Twelve quantum particles joined as a 3 × 4 grid: bounds from springs

Twelve distinguishable particles of mass 1, except that numbers 1, 4, 9 and 12 have mass 2, move in the three-dimensional continuum at zero total momentum. They are bonded along 1–2, 1–5, 2–3, 2–6, 3–4, 3–7, 4–8, 5–6, 5–9, 6–7, 6–10, 7–8, 7–11, 8–12, 9–10, 10–11, 11–12, and H = Σpᵢ²/2mᵢ + Σ_bonds v(r), with ħ = 1. Bound the ground-state energy E for v = √r and v = r.

Bounds are rounded outwards (lower ones down, upper ones up), and the constants in their formulas in the safe direction. Percentages come from the printed numbers.

If the kinetic energy is at least Σap², with each p conjugate to its bond, then E is at least the sum of the lowest levels e(a) of ap² + v. The naive split divides each particle's 1/2m equally among its bonds. Any springs kr²/2 on the bonds give a split that wastes nothing: if their ground state has ⟨r²⟩ = (3/2)D on a bond, then a = kD²/2 and p = Σₗ⟨rₗ·r⟩pₗ/⟨r²⟩ (optimized Hall–Post). In the tables D, a and e are rounded down in turn, and sums count each bond of a row. For k = 1 the normal modes' z = ω² solve (2z² − 6z + 3)(2z² − 10z + 7)(2z³ − 18z² + 49z − 40)(2z⁴ − 26z³ + 109z² − 162z + 46) = 0, and are 0.367, 0.634, 0.842, 1.53, 2.37, 2.80, 2.88, 3.47, 4.16, 4.67, 6.29, so Σω = ΣD ≈ 17.0.
bonds | naive a | D | a
1–2, 3–4, 9–10, 11–12 | 1/8 + 1/6 = 7/24 | 0.970674 | 0.471104
1–5, 4–8, 5–9, 8–12 | 1/8 + 1/6 = 7/24 | 0.970222 | 0.470665
2–3, 10–11 | 1/6 + 1/6 = 1/3 | 1.084813 | 0.588409
2–6, 3–7, 6–10, 7–11 | 1/6 + 1/8 = 7/24 | 1.018758 | 0.518933
5–6, 7–8 | 1/6 + 1/8 = 7/24 | 1.020786 | 0.521002
6–7 | 1/8 + 1/8 = 1/4 | 0.983757 | 0.483888

For v = √r, scaling gives e(a) ≥ 1.83339 a^(1/5). The best springs obey k ∝ 1/D^(3/4), solved by iteration (0.1 s) and rounded.
bond | naive e | e at k = 1 | tuned k | D | a | e
1–2 (×4) | 1.432 | 1.57716 | 1 | 0.97806 | 0.47830 | 1.58195
1–5 (×4) | 1.432 | 1.57687 | 1 | 0.97428 | 0.47461 | 1.57950
2–3 (×2) | 1.471 | 1.64888 | 0.9 | 1.12672 | 0.57127 | 1.63916
2–6 (×4) | 1.432 | 1.60796 | 0.95 | 1.04306 | 0.51678 | 1.60663
5–6 (×2) | 1.432 | 1.60924 | 0.95 | 1.03928 | 0.51304 | 1.60429
6–7 | 1.389 | 1.58563 | 0.98 | 1.00285 | 0.49279 | 1.59142
Summing over bonds gives E ≥ 24.379 (naive), 27.14983 (k = 1) and 27.15064 (tuned k). Parabolas α + 0.209 kr²/2 that touch v lie above it, so envelope theory gives Σα + (3/2)Σω ≤ 17.235 + 25.138 × √0.209, and E ≤ 28.728. A Gaussian with variances sD has ⟨H⟩ ≤ 6.2845/s + 21.058 s^(1/4), so E ≤ 27.272 at s = 1.15. Write it as exp(−ρ²/4s). Any function of this hyperradius ρ sees at most −0.76176∇² + 8.8363 √ρ in 33 dimensions, the operator that reproduces those terms, so E ≤ 27.258.
Thus 27.15064 ≤ E ≤ 27.258. Relative to the best upper bound, the three splits fall short by 11%, 0.40% and 0.39%, and the envelope misses by 5.4%. Tuning the springs closes under 1% of the gap left at k = 1.

For v = r, scaling gives e(a) ≥ 2.3381 a^(1/3). The best springs obey k ∝ 1/√D, solved by iteration (0.2 s) and rounded.
bond | naive e | e at k = 1 | tuned k | D | a | e
1–2 (×4) | 1.550 | 1.81929 | 1 | 0.975044 | 0.475355 | 1.82474
1–5 (×4) | 1.550 | 1.81872 | 1 | 0.972631 | 0.473005 | 1.82173
2–3 (×2) | 1.621 | 1.95924 | 0.94 | 1.109325 | 0.578382 | 1.94805
2–6 (×4) | 1.550 | 1.87888 | 0.97 | 1.033031 | 0.517569 | 1.87723
5–6 (×2) | 1.550 | 1.88137 | 0.97 | 1.031691 | 0.516227 | 1.87561
6–7 | 1.472 | 1.83559 | 0.99 | 0.994546 | 0.489615 | 1.84281
Summing over bonds gives E ≥ 26.414 (naive), 31.58437 (k = 1) and 31.58493 (tuned k). Parabolas α + 0.777 kr²/2 that touch v lie above it, so envelope theory gives Σα + (3/2)Σω ≤ 11.148 + 25.306 × √0.777, and E ≤ 33.455. A Gaussian with variances sD has ⟨H⟩ ≤ 6.3265/s + 27.281 √s, so E ≤ 31.676 at s = 0.599. Functions of its hyperradius see at most −0.76685∇² + 4.7852 ρ in 33 dimensions, so E ≤ 31.666.
Thus 31.58493 ≤ E ≤ 31.666. Relative to the best upper bound, the three splits fall short by 17%, 0.26% and 0.26%, and the envelope misses by 5.6%. Tuning the springs closes under 1% of the gap left at k = 1.